An angle-dependent inverse-square term in three dimensions

(a) In polar coordinates in three dimensions, let K = −∇² + 16r² + V(θ)/r² with V = 2 cos²θ − 2 cos³θ (ħ²/2m = 1). Decide whether K is bounded below on states with L_z = 1, and if so enclose its lowest energy E₀ there.
(b) As in (a), with V = 2 cos²θ − 4 cos³θ.
(c) As in (a), with V = 2 cos²θ − 16 cos³θ.

Bounds are rounded outwards (lower ones down, upper ones up). Gaps and percentages come from the rounded numbers as printed.

(a) Let Λ be the lowest level with L_z = 1 of the angular operator H = L² + V. The radial problem has Λ/r², so by Hardy's inequality K is bounded below in this sector if Λ > −1/4, and not if Λ < −1/4. Writing ψ = f(θ) sin θ e^(iϕ) turns H into −Δ + V on f, where Δf = f″ + 3f′ cot θ, with weight sin³θ, and V gains the constant 2. With c = cos θ ∈ [−1, 1] and the constant 2 included, V = −2c³ + 2c² + 2.

For real W(θ), integrating ‖f′ + Wf‖² by parts gives H = A†A + U, with A = d/dθ + W and U = V + div W − W², where div W = W′ + 3W cot θ. As A†A ≥ 0, Λ ≥ inf U, and a number lies under U if the difference can be written with no negative term. With W = (bc² + ac) sin θ, U = b²c⁶ + 2abc⁵ + (a² − b²)c⁴ + (−2ab + 6b − 2)c³ + (−a² + 5a + 2)c² − 2bc + 2 − a, and inf U is largest near a = −0.198 and b = 0.231. For W = (3c²/10 − c/5) sin θ,
  div W = 9c³/5 − c² − 3c/5 + 1/5 and W² = −9c⁶/100 + 3c⁵/25 + c⁴/20 − 3c³/25 + c²/25
  U = 9c⁶/100 − 3c⁵/25 − c⁴/20 − 2c³/25 + 24c²/25 − 3c/5 + 11/5
  U − 21/10 = (9/100)c⁴(c − 2/3)² + (c − 1/3)²[(1 − c)(9c/100 + 23/100) + 97/150] + 7/2700 ≥ 0
so Λ ≥ 21/10 = 2.1.

Take f = 1 + c/4, so that f′ = −(1/4) sin θ. Averaging over the normalized measure, ⟨cⁿ⁺²⟩/⟨cⁿ⟩ = (n + 1)/(n + 5) and odd moments vanish, so ⟨c²⟩ = 1/5 and ⟨c⁴⟩ = 3/35. Then
  norm = ⟨c²/16 + c/2 + 1⟩ = 1/80 + 1 = 81/80
  kinetic = ⟨−c²/16 + 1/16⟩ = −1/80 + 1/16 = 1/20
  potential = ⟨−c⁵/8 − 7c⁴/8 − c³ + 17c²/8 + c + 2⟩ = −3/40 + 17/40 + 2 = 47/20
and Λ ≤ (1/20 + 47/20)/(81/80) = 64/27 < 2.371.

So K is bounded below in this sector. Its Friedrichs extension has E₀ = 8(1 + √(Λ + 1/4)), which increases with Λ: E₀ ≥ 8(1 + √(47/20)) = 8 + 4√235/5 > 20.263 and E₀ ≤ 8(1 + √(283/108)) = 8 + 4√849/9 < 20.951.

So 20.263 ≤ E₀ ≤ 20.951, a gap of 3.3% of E₀ itself. Numerically (uncertified) E₀ ≈ 20.9067. On the same scale the lower bound misses it by 3.1%, and the upper by 0.21%.

(b) With c = cos θ ∈ [−1, 1] and the constant 2 included, V = −4c³ + 2c² + 2.

With W = ac² sin θ, U = a²c⁶ − a²c⁴ + (6a − 4)c³ + 2c² − 2ac + 2, and inf U is largest near a = 0.466. For W = (c²/2) sin θ,
  div W = 3c³ − c and W² = c⁴/4 − c⁶/4
  U = c⁶/4 − c⁴/4 − c³ + 2c² − c + 2
  U − 9/5 = c⁶/4 − c⁴/4 − c³ + 2c² − c + 1/5 = (c − 1/3)²[(1/4)(c² + c/3 − 4/3)² + (17/36)(c − 49/51)² + 707/1836] + (433/7290 − 5c/162) ≥ 0
so Λ ≥ 9/5 = 1.8.

Take f = 1 + c/3, so that f′ = −(1/3) sin θ. Averaging over the normalized measure, ⟨cⁿ⁺²⟩/⟨cⁿ⟩ = (n + 1)/(n + 5) and odd moments vanish, so ⟨c²⟩ = 1/5 and ⟨c⁴⟩ = 3/35. Then
  norm = ⟨c²/9 + 2c/3 + 1⟩ = 1/45 + 1 = 46/45
  kinetic = ⟨−c²/9 + 1/9⟩ = −1/45 + 1/9 = 4/45
  potential = ⟨−4c⁵/9 − 22c⁴/9 − 8c³/3 + 20c²/9 + 4c/3 + 2⟩ = −22/105 + 4/9 + 2 = 704/315
and Λ ≤ (4/45 + 704/315)/(46/45) = 366/161 < 2.28.

So K is bounded below in this sector. Its Friedrichs extension has E₀ = 8(1 + √(Λ + 1/4)), which increases with Λ: E₀ ≥ 8(1 + √(41/20)) = 8 + 4√205/5 > 19.45 and E₀ ≤ 8(1 + √(1625/644)) = 8 + 20√10465/161 < 20.71.

So 19.45 ≤ E₀ ≤ 20.71, a gap of 6.1% of E₀ itself. Numerically (uncertified) E₀ ≈ 20.679. On the same scale the lower bound misses it by 5.9%, and the upper by 0.15%.

(c) With c = cos θ ∈ [−1, 1] and the constant 2 included, V = −16c³ + 2c² + 2.

With W = (kc² + bc + a) sin θ, U = k²c⁶ + 2bkc⁵ + (2ak + b² − k²)c⁴ + (2ab − 2bk + 6k − 16)c³ + (a² − 2ak − b² + 5b + 2)c² + (−2ab + 4a − 2k)c − a² − b + 2, and inf U is largest near a = 1.16, b = 0.720 and k = 1.29. For W = (6c²/5 + 9c/10 + 11/10) sin θ,
  div W = 36c³/5 + 9c²/2 + 2c − 9/10 and W² = −36c⁶/25 − 54c⁵/25 − 201c⁴/100 + 9c³/50 + 56c²/25 + 99c/50 + 121/100
  U = 36c⁶/25 + 54c⁵/25 + 201c⁴/100 − 449c³/50 + 213c²/50 + c/50 − 11/100
  U + 3/25 = (1/100)(c + 1)² + (36/25)c²(c² + 3c/4 − 7/6)² + (114/25)c²(c − 17/24)² + c²/480 ≥ 0
so Λ ≥ −3/25 > −0.2.

Take f = 1 + 2c + 2c², so that f′ = (−4c − 2) sin θ. Averaging over the normalized measure, ⟨cⁿ⁺²⟩/⟨cⁿ⟩ = (n + 1)/(n + 5) and odd moments vanish, so ⟨c²⟩ = 1/5, ⟨c⁴⟩ = 3/35 and ⟨c⁶⟩ = 1/21. Then
  norm = ⟨4c⁴ + 8c³ + 8c² + 4c + 1⟩ = 12/35 + 8/5 + 1 = 103/35
  kinetic = ⟨−16c⁴ − 16c³ + 12c² + 16c + 4⟩ = −48/35 + 12/5 + 4 = 176/35
  potential = ⟨−64c⁷ − 120c⁶ − 112c⁵ − 40c⁴ + 8c³ + 18c² + 8c + 2⟩ = −40/7 − 24/7 + 18/5 + 2 = −124/35
and Λ ≤ (176/35 − 124/35)/(103/35) = 52/103 < 0.6.

So K is bounded below in this sector. Its Friedrichs extension has E₀ = 8(1 + √(Λ + 1/4)), which increases with Λ: E₀ ≥ 8(1 + √(13/100)) = 8 + 4√13/5 > 10.8 and E₀ ≤ 8(1 + √(311/412)) = 8 + 4√32033/103 < 15.0.

So 10.8 ≤ E₀ ≤ 15.0, a gap of 33% of E₀ itself. Numerically (uncertified) E₀ ≈ 12.72. On the same scale the lower bound misses it by 15%, and the upper by 18%.